Young-diagram inequalities for an SU(3) strip with three sites, two pentagons and two hexagons per cell

For each n ∈ ℤ, the sites aₙ, bₙ and cₙ have three states (colours), P swaps two sites, and

H = Σₙ [2 [P(aₙ, cₙ) + P(aₙ, bₙ₊₁) + P(bₙ, cₙ₊₁)] + 3 [P(bₙ, bₙ₊₁) + P(cₙ, aₙ₊₂)]].

Bound the ground-state energy per cell, e, in exact rationals.

Bounds are rounded outwards (lower ones down, upper ones up), but values after ≈ are rounded to the nearest. The gap and percentages come from the printed bounds.

Averaged over n, let x = ⟨P(aₙ, cₙ)⟩, y = ⟨P(aₙ, bₙ₊₁) + P(bₙ, cₙ₊₁)⟩/2, z = ⟨P(bₙ, bₙ₊₁)⟩ and u = ⟨P(cₙ, aₙ₊₂)⟩, so that e = 2x + 4y + 3z + 3u. A block here is two groups of sites, with one coupling inside each and one between them. The sum P(A) of all swaps in a group equals Σ(column − row) over the boxes of its Young diagram, which has at most three rows and is written by row lengths. The swaps across are P(A; B) = P(A ∪ B) − P(A) − P(B), and α⊗β → γ gives the diagrams of A, B and A ∪ B. A block's lowest level, averaged over its images under the lattice's symmetries, is a linear inequality on the means, and a linear program combines these.

Single bonds give x ≥ −1, y ≥ −1, z ≥ −1 and u ≥ −1, so e ≥ −2 − 4 − 3 − 3 = −12. Such blocks of three gain nothing in x, y, z and u alone.

Blocks of four sites:
- P(b₁, a₂, a₄; c₂) is least for [21]⊗[1] → [211], at −2 − 0 = −2, so x + y + u ≥ −2 (the last optimum had −3).
- P(a₁, b₁, b₃; b₂) is least for [21]⊗[1] → [211], at −2 − 0 = −2, so y + 2z ≥ −2 (was −3).
- P(a₁, b₁, c₃; b₂) is least for [21]⊗[1] → [211], at −2 − 0 = −2, so 2y + z ≥ −2 (was −3).
Then e = 2(x + y + u) + (4/3)(y + 2z) + (1/3)(2y + z) + u ≥ −4 − 8/3 − 2/3 − 1 = −25/3 ≈ −8.3333. An optimal point is x = −1/3, y = −2/3, z = −2/3, u = −1.

Blocks of five sites:
- P(a₁, b₁, b₃, c₃; b₂) is least for [22]⊗[1] → [221], at −2 − 0 = −2, tied with [31]⊗[1] → [311], so y + z ≥ −1 (was −4/3).
Then e = 2(x + y + u) + (y + z) + (y + 2z) + u ≥ −4 − 1 − 2 − 1 = −8. An optimal point is x = −1, y = 0, z = −1, u = −1. Such blocks of six gain nothing in x, y, z and u alone.

Bring in the uncoupled p = ⟨P(aₙ, aₙ₊₂) + P(cₙ, cₙ₊₂)⟩/2, which must cancel in the end:
- 2P(a₁, a₃; c₁) − P(a₁, a₃) is least for [11]⊗[1] → [111], at 2(−3 + 1) − (−1) = −3, tied with [2]⊗[1] → [21], so 2x + 2u − p ≥ −3.
- P(a₁, c₃; c₁, a₃) is least for [11]⊗[2] → [211], at −2 + 1 − 1 = −2, tied with [2]⊗[11] → [211] and [2]⊗[2] → [22], so x + p ≥ −1.
Then e = (x + y + u) + (1/3)(2x + 2u − p) + (1/3)(x + p) + 3(y + z) + (4/3)u ≥ −2 − 1 − 1/3 − 3 − 4/3 = −23/3 ≈ −7.6667. An optimal point is x = −2/3, y = −1/3, z = −2/3, u = −1, p = −1/3.

All two-group blocks of up to six among nine consecutive sites (ordered a₁, b₁, c₁, a₂, …), with 16 unknowns, stay at −23/3. The uncoupled p was picked with hindsight, by trying subsets of the means in this program's certificate.

From above, take products of antisymmetrized blocks. A swap is −1 inside one, and between blocks its mean is the chance of equal colours. Periods of 1, 2, 3 and 4 cells were searched.
- Single sites, repeated every two cells: give colour 1 to a₁, b₁, colour 2 to c₁, a₂ and colour 3 to b₂, c₂. Then x = 0, y = 0, z = 0 and u = 0, so e ≤ 0.
- Pairs, repeated every four cells: antisymmetrize b₁b₂ in colours {1, 2}, c₁a₃ in colours {1, 2}, c₂a₄ in colours {2, 3}, b₃b₄ in colours {2, 3}, c₃a₅ in colours {1, 3} and c₄a₆ in colours {1, 3}. Then x = 1/4, y = 1/4, z = (−2×1 + 2×1/4)/4 = −3/8 and u = −1, so e ≤ −21/8 = −2.625.
- Up to three sites, repeated every three cells: antisymmetrize b₁b₂b₃ in a singlet, c₁a₃c₃ in a singlet and a₂c₂a₄ in a singlet. Then x = (1/3 − 2×1)/3 = −5/9, y = 1/3, z = (−2×1 + 1/3)/3 = −5/9 and u = (−2×1 + 1/3)/3 = −5/9, so e ≤ −28/9 ≈ −3.1111.

Numerically, weighted clusters of 9 sites certify e ≥ −7.595 (0.4 s for the best cluster tried), and a matrix-product state of bond dimension 32 certifies e ≤ −4.738 (6 s). The gap between the rational bounds −23/3 and −28/9 is 4.56, about 52% of the best upper bound's depth below the infinite-temperature energy of 4.

The matrix-product state has x = −0.446, y = −0.017, z = −0.556, u = −0.704 and p = 0.159 (uncertified).

With coupling J on the z and u bonds, e = 2x + 4y + Jz + Ju. Leaving out the uncoupled pairs, the inequalities above give:

J | optimal x, y, z, u | e ≥
0 to 2 | −1, −1, 0, 0 | −6
2 to 8 | −1, 0, −1, −1 | −2 − 2J